Testing the largest local energy for a linear-plus-quartic potential in three dimensions

(a) A particle in three dimensions has H = −∇² + V with V = r⁴/4 − r/2 (ħ²/2m = 1). E₀ is its lowest energy. The ground state has no node, so work among radial states. Here ∇²ψ = ψ″ + 2ψ′/r, with weight r². Let φ > 0 have −φ′/φ = W, where W = −r²/2. Prove or refute the claim E₀ ≤ sup Hφ/φ.
(b) A particle in three dimensions has H = −∇² + V with V = r⁴/4 − r/2 (ħ²/2m = 1). E₀ is its lowest energy with angular momentum ℓ = 2. Writing ψ = r²Yf(r), with Y a spherical harmonic, makes f a radial function in 7 dimensions, with ∇²f = f″ + 6f′/r and weight r⁶. Let φ > 0 stand for f and have −φ′/φ = W, where W = −r²/2. Prove or refute the claim E₀ ≤ sup Hφ/φ.
(c) A particle in three dimensions has H = −∇² + V with V = r⁴/4 − r/2 (ħ²/2m = 1). E₀ is its lowest energy with angular momentum ℓ = 3. Writing ψ = r³Yf(r), with Y a spherical harmonic, makes f a radial function in 9 dimensions, with ∇²f = f″ + 8f′/r and weight r⁸. Let φ > 0 stand for f and have −φ′/φ = W, where W = −r²/2. Prove or refute the claim E₀ ≤ sup Hφ/φ.

Bounds are rounded outwards (lower ones down, upper ones up). Gaps and percentages come from the rounded numbers as printed.

(a) The local energy is U = Hφ/φ = V + div W − W², where div W = W′ + 2W/r. Here
  div W = −2r and W² = r⁴/4
  U = −5r/2
  −U = 5r/2 ≥ 0
so sup U ≤ 0. That would bound E₀ if φ were a trial state, but it is not normalizable.

The other half of Barta's inequality, E₀ ≥ inf U, holds for any other W too, and needs no decay. With W = ar, U = r⁴/4 − a²r² − r/2 + 3a, and inf U is largest near a = 0.840. For W = r,
  div W = 3 and W² = r²
  U = r⁴/4 − r² − r/2 + 3
  U − 5/4 = r⁴/4 − r² − r/2 + 7/4 = (1/4)(r² − 7/3)² + (1/6)(r − 3/2)² + 1/72 ≥ 0
so E₀ ≥ 5/4 = 1.25. That exceeds 0, so the claim is false.

Upper bound. The state ψ = e^(−a²r²/2) has ⟨rⁿ⁺²⟩/⟨rⁿ⟩ = (n + 3)/(2a²) and ⟨r⟩ = 2/(√π·a), and kinetic energy 3a²/2. So ⟨H⟩ = 3a²/2 + 15/(16a⁴) − 1/(√π·a), which has a minimum near a = 1.01, and a = 1 gives E₀ ≤ 3/2 + 15/16 − 1/√π = 39/16 − 1/√π < 1.874.

So 1.250 ≤ E₀ ≤ 1.874, a gap of 29% of the zero-point energy (2.13). Numerically (uncertified) E₀ ≈ 1.8275. On the same scale the lower bound misses it by 27%, and the upper by 2.2%.

(b) The local energy is U = Hφ/φ = V + div W − W², where div W = W′ + 6W/r. Here
  div W = −4r and W² = r⁴/4
  U = −9r/2
  −U = 9r/2 ≥ 0
so sup U ≤ 0. That would bound E₀ if φ were a trial state, but it is not normalizable.

With W = ar, U = r⁴/4 − a²r² − r/2 + 7a, and inf U is largest near a = 1.17. For W = r,
  div W = 7 and W² = r²
  U = r⁴/4 − r² − r/2 + 7
  U − 21/4 = r⁴/4 − r² − r/2 + 7/4 = (1/4)(r² − 7/3)² + (1/6)(r − 3/2)² + 1/72 ≥ 0
so E₀ ≥ 21/4 = 5.25. That exceeds 0, so the claim is false.

Upper bound. The state f = e^(−a²r²/2) has ⟨rⁿ⁺²⟩/⟨rⁿ⟩ = (n + 7)/(2a²) and ⟨r⟩ = 16/(5√π·a), and kinetic energy 7a²/2. So ⟨H⟩ = 7a²/2 + 63/(16a⁴) − 8/(5√π·a), which has a minimum near a = 1.13, and a = 7/6 gives E₀ ≤ 343/72 + 729/343 − 48/(35√π) < 6.12.

So 5.25 ≤ E₀ ≤ 6.12, a gap of 14% of the height above the bottom of the well (6.32). Numerically (uncertified) E₀ ≈ 6.025. On the same scale the lower bound misses it by 12%, and the upper by 1.5%.

(c) The local energy is U = Hφ/φ = V + div W − W², where div W = W′ + 8W/r. Here
  div W = −5r and W² = r⁴/4
  U = −11r/2
  −U = 11r/2 ≥ 0
so sup U ≤ 0. That would bound E₀ if φ were a trial state, but it is not normalizable.

With W = ar, U = r⁴/4 − a²r² − r/2 + 9a, and inf U is largest near a = 1.28. For W = 4r/3,
  div W = 12 and W² = 16r²/9
  U = r⁴/4 − 16r²/9 − r/2 + 12
  U − 63/8 = r⁴/4 − 16r²/9 − r/2 + 33/8 = (1/4)(r² − 19/5)² + (11/90)(r − 45/22)² + 1/275 ≥ 0
so E₀ ≥ 63/8 > 7.87. That exceeds 0, so the claim is false.

Upper bound. The state f = e^(−a²r²/2) has ⟨rⁿ⁺²⟩/⟨rⁿ⟩ = (n + 9)/(2a²) and ⟨r⟩ = 128/(35√π·a), and kinetic energy 9a²/2. So ⟨H⟩ = 9a²/2 + 99/(16a⁴) − 64/(35√π·a), which has a minimum near a = 1.17, and a = 6/5 gives E₀ ≤ 162/25 + 6875/2304 − 32/(21√π) < 8.61.

So 7.87 ≤ E₀ ≤ 8.61, a gap of 8.4% of the height above the bottom of the well (8.81). Numerically (uncertified) E₀ ≈ 8.514. On the same scale the lower bound misses it by 7.3%, and the upper by 1.1%.